Sharing out the kinetic energy in H₆⁵⁺ as a piece of the face-centred cubic lattice

Nuclei 1–6, each of charge 1, are fixed at (0,0,0), (0,2,0), (1,0,1), (1,1,0), (1,2,1) and (2,1,1), in units of 3/√2. An electron in ℝ³, at distances r₁, …, r₆ from them, has H = −½Δ − 1/r₁ − … − 1/r₆ in atomic units. How well do fragments of fewer than 6 nuclei bound its ground energy E from below?

Bounds are rounded outwards (lower ones down, upper ones up). Gaps, and the percentages of them closed, come from the printed bounds.

The point group Cs makes the sites within {1,2} and {3,5} equivalent. The distances are
site | to 1 | to 2 | to 3 | to 4 | to 5 | to 6
1 | 0 | 4.24 | 3 | 3 | 5.20 | 5.20
3 | 3 | 5.20 | 0 | 3 | 4.24 | 3
4 | 3 | 3 | 3 | 0 | 3 | 3
6 | 5.20 | 5.20 | 3 | 3 | 3 | 0

If H is an average of Hamiltonians with charges on fewer sites, E is at least the average of their ground energies, since H's ground state is a trial state for each of these fragments. If each fragment's weight is shared among its images under Cs, it's enough to match the total charges 2 on {1,2}, 2 on {3,5}, 1 on {4} and 1 on {6}. Single atoms do best with charge 6 each and the weights 1/3, 1/3, 1/6 and 1/6, which gives E ≥ −18. For more sites, a search with linear programs picks weights, and charges in steps of 0.5. Beyond pairs it skips some sets of sites, favouring the most spread out. Pairs are certified in spheroidal coordinates, larger fragments by Birman–Schwinger.

With nearest-neighbour pairs:
−½Δ − 3/r₁ − 3/r₃ (sites 3 apart) ≥ −5.511, weight 1/3
−½Δ − 3/r₁ − 3/r₄ (sites 3 apart) ≥ −5.511, weight 1/3
−½Δ − 3/r₃ − 3/r₆ (sites 3 apart) ≥ −5.511, weight 1/3
The charges add up: (1/3)(3) + (1/3)(3) = 2 on {1,2}; (1/3)(3) + (1/3)(3) = 2 on {3,5}; (1/3)(3) = 1 on {4}; (1/3)(3) = 1 on {6}. So E ≥ −(1/3)(5.511) − (1/3)(5.511) − (1/3)(5.511) ≥ −5.511.

With all pairs:
−½Δ − 3/r₁ − 3/r₅ (sites 5.20 apart) ≥ −5.078, weight 2/3
−½Δ − 3/r₄ − 3/r₆ (sites 3 apart) ≥ −5.511, weight 1/3
The charges add up: (2/3)(3) = 2 on {1,2}; (2/3)(3) = 2 on {3,5}; (1/3)(3) = 1 on {4}; (1/3)(3) = 1 on {6}. So E ≥ −(2/3)(5.078) − (1/3)(5.511) ≥ −5.223.

With triples:
−½Δ − 2/r₁ − 2/r₂ − 2/r₆ (sites 4.24, 5.20, 5.20 apart) ≥ −2.897, weight 1/2
−½Δ − 2/r₃ − 2/r₄ − 2/r₅ (sites 3, 4.24, 3 apart) ≥ −3.375, weight 1/2
The charges add up: (1/2)(4) = 2 on {1,2}; (1/2)(4) = 2 on {3,5}; (1/2)(2) = 1 on {4}; (1/2)(2) = 1 on {6}. So E ≥ −(1/2)(2.897) − (1/2)(3.375) ≥ −3.136.

With quadruples:
−½Δ − 1.5/r₁ − 1.5/r₂ − 1.5/r₃ − 1.5/r₅ (sites 4.24, 3, 5.20, 5.20, 3, 4.24 apart) ≥ −2.388, weight 1/3
−½Δ − 1.5/r₁ − 1.5/r₄ − 1.5/r₅ − 1.5/r₆ (sites 3, 5.20, 5.20, 3, 3, 3 apart) ≥ −2.704, weight 2/3
The charges add up: (1/3)(3) + (2/3)(1.5) = 2 on {1,2}; (1/3)(3) + (2/3)(1.5) = 2 on {3,5}; (2/3)(1.5) = 1 on {4}; (2/3)(1.5) = 1 on {6}. So E ≥ −(1/3)(2.388) − (2/3)(2.704) ≥ −2.599.

All 6 nuclei together, with 10 Sturmian shells each, give −2.273 ≤ E ≤ −2.260 in 2.9 s. Gaps are measured from −2.260.
fragments | site sets tried | lower | gap/(−E) | previous gap closed | added time
atoms | 4 | −18 | 696% | – | –
nearest-neighbour pairs | 5 | −5.511 | 144% | 79% | 0.2 s
all pairs | 9 | −5.223 | 131% | 9% | 0.2 s
triples | 10 | −3.136 | 39% | 70% | 11 s
quadruples | 7 | −2.599 | 15% | 61% | 21 s

By weight, the chosen pairs are 4.47 apart, against 3.75 over all 15 pairs. Searching again without one pair and its equivalents takes −5.223 to −5.266 for {1,5} and −5.223 for {4,6}. The pair bound lets each fragment choose its own state, with these uncertified moments:
state | ⟨−½Δ⟩ | ⟨1/r⟩ at 1,2 | ⟨1/r⟩ at 3,5 | ⟨1/r⟩ at 4 | ⟨1/r⟩ at 6
{1,5}, charges 3, 3 | 4.50 | 1.60 | 1.60 | – | –
{4,6}, charges 3, 3 | 4.44 | – | – | 1.66 | 1.66
all 6 | 0.45 | 0.334 | 0.421 | 0.800 | 0.409
On average they pay 4.48 of kinetic energy for 9.70 of attraction, where the real state pays 0.45 for 2.7.

The nuclei repel by at least 4.241, so the −3.136 from triples, unlike the atoms' bound, puts this geometry above −0.5, the energy of hydrogen and 5 distant bare nuclei.